A sum of squares for two coupled anharmonic coordinates

(a) A particle in two dimensions has H = −∇² + V with V = x²y²/4 + y⁴/4 + x²y/4 + x² (ħ²/2m = 1). E₀ is its lowest energy. Enclose E₀ between a sum of squares and a Gaussian.
(b) As in (a), with V = 2x²y² + y⁴/4 + x²y/4 + x².

Bounds are rounded outwards (lower ones down, upper ones up). Gaps and percentages come from the rounded numbers as printed.

(a) For any real vector field W, H = ΣAᵢ†Aᵢ + U with Aᵢ = ∂ᵢ + Wᵢ and U = V + div W − |W|². So E₀ ≥ min U.

W = (3x/4, 3y/4) has div W = 3/2 and |W|² = 9x²/16 + 9y²/16, so
  U = x²y²/4 + y⁴/4 + x²y/4 + 7x²/16 − 9y²/16 + 3/2
    = (1/4)(y² − 9/8)² + (1/4)(xy + x/2)² + 3x²/8 + 303/256
and E₀ ≥ 303/256 > 1.18.

W = (19x/20, 3y/5) has div W = 31/20 and |W|² = 361x²/400 + 9y²/25, so
  U = x²y²/4 + y⁴/4 + x²y/4 + 39x²/400 − 9y²/25 + 31/20
    = (1/4)(y² − 18/25)² + (1/4)(xy + x/2)² + 7x²/200 + 3551/2500
and E₀ ≥ 3551/2500 > 1.42.

Upper bound. Let ψ² be Gaussian with variances (α, β) and mean (0, y₀), so that its kinetic energy is 1/(4α) + 1/(4β). Here ⟨V⟩ = y₀²α/4 + αβ/4 + y₀⁴/4 + 3y₀²β/2 + 3β²/4 + y₀α/4 + α. With α = 1/2, β = 1/2 and y₀ = 0, E₀ ≤ (1/2 + 1/2) + (1/16 + 3/16 + 1/2) = 7/4 = 1.75.

So 1.42 ≤ E₀ ≤ 1.75, a gap of 19% of the zero-point energy. Numerically (uncertified) E₀ ≈ 1.728. On the same scale the lower bounds 1.18 and 1.42 miss it by 32% and 18%, and the upper by 1.3%.

(b) W = (2x/3, 2y/3) has div W = 4/3 and |W|² = 4x²/9 + 4y²/9, so
  U = 2x²y² + y⁴/4 + x²y/4 + 5x²/9 − 4y²/9 + 4/3
    = (1/4)(y² − 8/9)² + 2(xy + x/16)² + 631x²/1152 + 92/81
and E₀ ≥ 92/81 > 1.13.

W = (19x/20, 13y/20) has div W = 8/5 and |W|² = 361x²/400 + 169y²/400, so
  U = 2x²y² + y⁴/4 + x²y/4 + 39x²/400 − 169y²/400 + 8/5
    = (1/4)(y² − 37/40)² + 2(xy + x/16)² + 287x²/3200 + y²/25 + 8871/6400
and E₀ ≥ 8871/6400 > 1.38.

Upper bound. Here ⟨V⟩ = 2y₀²α + 2αβ + y₀⁴/4 + 3y₀²β/2 + 3β²/4 + y₀α/4 + α. With α = 2/5, β = 2/5 and y₀ = 0, E₀ ≤ (5/8 + 5/8) + (8/25 + 3/25 + 2/5) = 209/100 = 2.09.

So 1.38 ≤ E₀ ≤ 2.09, a gap of 35% of the zero-point energy. Numerically (uncertified) E₀ ≈ 2.049. On the same scale the lower bounds 1.13 and 1.38 miss it by 45% and 33%, and the upper by 2.0%.